Lowest level of a polyomino of 19 squares with free and hard walls

· · A B C ·
· · · D E ·
· F G H I J
· · K L M N
O P Q R S ·

In the union of these 19 unit squares, a particle has the energy ∫|∇ψ|² + ∮αψ², so that ∂ψ/∂n + αψ = 0 on the boundary. Here α = ∞ (hard, ψ = 0) along the left of F, the right of S and the bottom of N; and α = 0 (free, or Neumann) on every other wall. Bound the lowest eigenvalue λ, in the continuum. Where is the coarse lower bound's slack?

Bounds are rounded outwards (lower ones down, upper ones up). Gaps come from the printed bounds.

Along a straight run of squares, the energy per unit probability is at least the lowest level of an interval with the same length and end coefficients.

direction | runs | length | α at the ends | level ≥
along x | ABC | 3 | 0, 0 | 0
along x | DE | 2 | 0, 0 | 0
along x | FGHIJ, OPQRS | 5 | 0, ∞ | 0.0986
along x | KLMN | 4 | 0, 0 | 0
along y | A, F, O, P | 1 | 0, 0 | 0
along y | BDHLR, CEIMS | 5 | 0, 0 | 0
along y | GKQ | 3 | 0, 0 | 0
along y | JN | 2 | 0, ∞ | 0.6168

No square's two runs are cheaper than A's, so slicing gives only λ ≥ 0.

From above, try a piecewise bilinear ψ with these corner values:

 ·  · 19 18 17 17  ·
 ·  · 19 17 16 16  ·
 ·  0  6 12 13 11  8
 ·  0  8 10  9  7  6
17 16 12 10  7  0  0
17 16 13 10  6  0  ·

Summed over A to S, ∫|∇ψ|² = (16 + 12 + 6 + 100 + 106 + 304 + 112 + 58 + 120 + 82 + 40 + 34 + 268 + 256 + 6 + 76 + 40 + 76 + 256)/6 = 328 and ∫ψ² = (11998 + 10410 + 9804 + 7618 + 7108 + 592 + 2968 + 4384 + 3660 + 2344 + 3616 + 2932 + 1318 + 508 + 9804 + 7348 + 4576 + 2488 + 508)/36 = 7832/3. So λ ≤ 123/979 ≤ 0.1257.

Hersch's method gives each shared edge its own number p, and adds p∫ψ² over that edge to the energy on one side and −p∫ψ² on the other, which changes nothing in total. Each square then separates into intervals with these Robin coefficients at their ends (α at walls), and λ is at least the lowest square's level. The table gives each interval's two coefficients and its ground state, with rounded constants and coordinates measured within the square, and adds up the exact levels, each rounded down.

square | x ends: ground state | y ends: ground state | level ≥
A | (0, 0.111): cos(0.327x) | (0, 0): 1 | 0.1070
B | (−0.111, 0.041): cosh(0.276(1−x) + 0.15) | (0.195, 0): cos(0.428(1−y)) | −0.0764 + 0.1829 = 0.1065
C | (−0.041, 0): cosh(0.204(1−x)) | (0.156, 0): cos(0.385(1−y)) | −0.0416 + 0.1482 = 0.1066
D | (0, 0.039): cos(0.196x) | (0.331, −0.195): cos(0.261y − 0.90) | 0.0384 + 0.0683 = 0.1067
E | (−0.039, 0): cosh(0.199(1−x)) | (0.371, −0.156): cos(0.383y − 0.77) | −0.0396 + 0.1465 = 0.1069
F | (∞, −0.964): sin(0.327x) | (0, 0): 1 | 0.1072
G | (0.964, −0.268): sin(0.595x + 0.55) | (−0.228, 0): cosh(0.496(1−y)) | 0.3536 − 0.2465 = 0.1071
H | (0.268, 0.093): cos(0.586x − 0.43) | (0.161, −0.331): cosh(0.486y + 0.34) | 0.3435 − 0.2365 = 0.1070
I | (−0.093, 0.37): cos(0.471x + 0.19) | (0.406, −0.371): sinh(0.338y + 1.2) | 0.2218 − 0.1144 = 0.1074
J | (−0.37, 0): cosh(0.648(1−x)) | (0.646, 0): cos(0.727(1−y)) | −0.4205 + 0.5280 = 0.1075
K | (0, 0.074): cos(0.269x) | (−0.157, 0.228): cos(0.185y + 0.70) | 0.0722 + 0.0343 = 0.1065
L | (−0.074, 0.325): cos(0.457x + 0.16) | (0.073, −0.161): cosh(0.321y + 0.23) | 0.2091 − 0.1028 = 0.1063
M | (−0.325, 0.69): sin(0.354(1−x) + 0.47) | (0.651, −0.406): sinh(0.134y + 0.21) | 0.1253 − 0.0179 = 0.1074
N | (−0.69, 0): cosh(0.939(1−x)) | (∞, −0.646): sin(0.995y) | −0.8819 + 0.9898 = 0.1079
O | (0, 0.111): cos(0.327x) | (0, 0): 1 | 0.1070
P | (−0.111, 0.251): cos(0.327x + 0.33) | (0, 0): 1 | 0.1071
Q | (−0.251, 0.278): sinh(0.206(1−x) + 0.95) | (0, 0.157): cos(0.386y) | −0.0424 + 0.1491 = 0.1067
R | (−0.278, 0.67): sin(0.426(1−x) + 0.57) | (0, −0.073): cosh(0.274y) | 0.1817 − 0.0749 = 0.1068
S | (−0.67, ∞): sin(0.963(1−x)) | (0, −0.651): cosh(0.905y) | 0.9271 − 0.8199 = 0.1072

Hence λ ≥ 0.1063, set by L. Subdividing tightens this. Each row below uses the optimal p on its grid for the lower bound, and Rayleigh–Ritz with piecewise biquadratic functions for the upper one. Graded parts grow as 1:3:5:… from both ends.

parts per side | numbers p | functions | lower | upper | gap/upper | time
1 | 25 | 95 | 0.1069 | 0.1176 | 9.1% | 9 ms
2 equal | 126 | 343 | 0.1121 | 0.1167 | 3.9% | 20 ms
4 graded | 556 | 1295 | 0.1146 | 0.1162 | 1.4% | 50 ms
8 graded | 2328 | 5023 | 0.11565 | 0.11609 | 0.38% | 0.2 s
16 graded | 9520 | 19775 | 0.11595 | 0.11607 | 0.10% | 1.2 s

With undivided squares, the best p makes all 19 levels equal, and their Lagrange multipliers act as probabilities. On the best trial state the 19 inequalities have a total slack of 0.11607 − 0.1069 ≈ 0.0092. The shares, uncertified, are:

square | multiplier | trial probability | slack
A | 13.3% | 13.7% | 1.8%
B | 11.4% | 11.7% | 0.7%
C | 10.4% | 10.6% | 0.1%
O | 9.9% | 9.8% | <0.1%
D | 8.0% | 8.2% | 3.4%
P | 7.9% | 7.7% | 1.3%
E | 7.6% | 7.6% | 3.5%
Q | 5.0% | 4.8% | 1.3%
H | 4.6% | 4.5% | 3.5%
I | 3.9% | 3.8% | 2.2%
K | 3.8% | 3.7% | 12.3%
L | 3.2% | 3.1% | 5.2%
G | 2.7% | 2.9% | 12.7%
R | 2.7% | 2.6% | 1.2%
J | 2.3% | 2.2% | 2.8%
M | 1.7% | 1.5% | 36.1%
S | 0.6% | 0.6% | 5.8%
N | 0.6% | 0.5% | 4.8%
F | 0.4% | 0.5% | 1.3%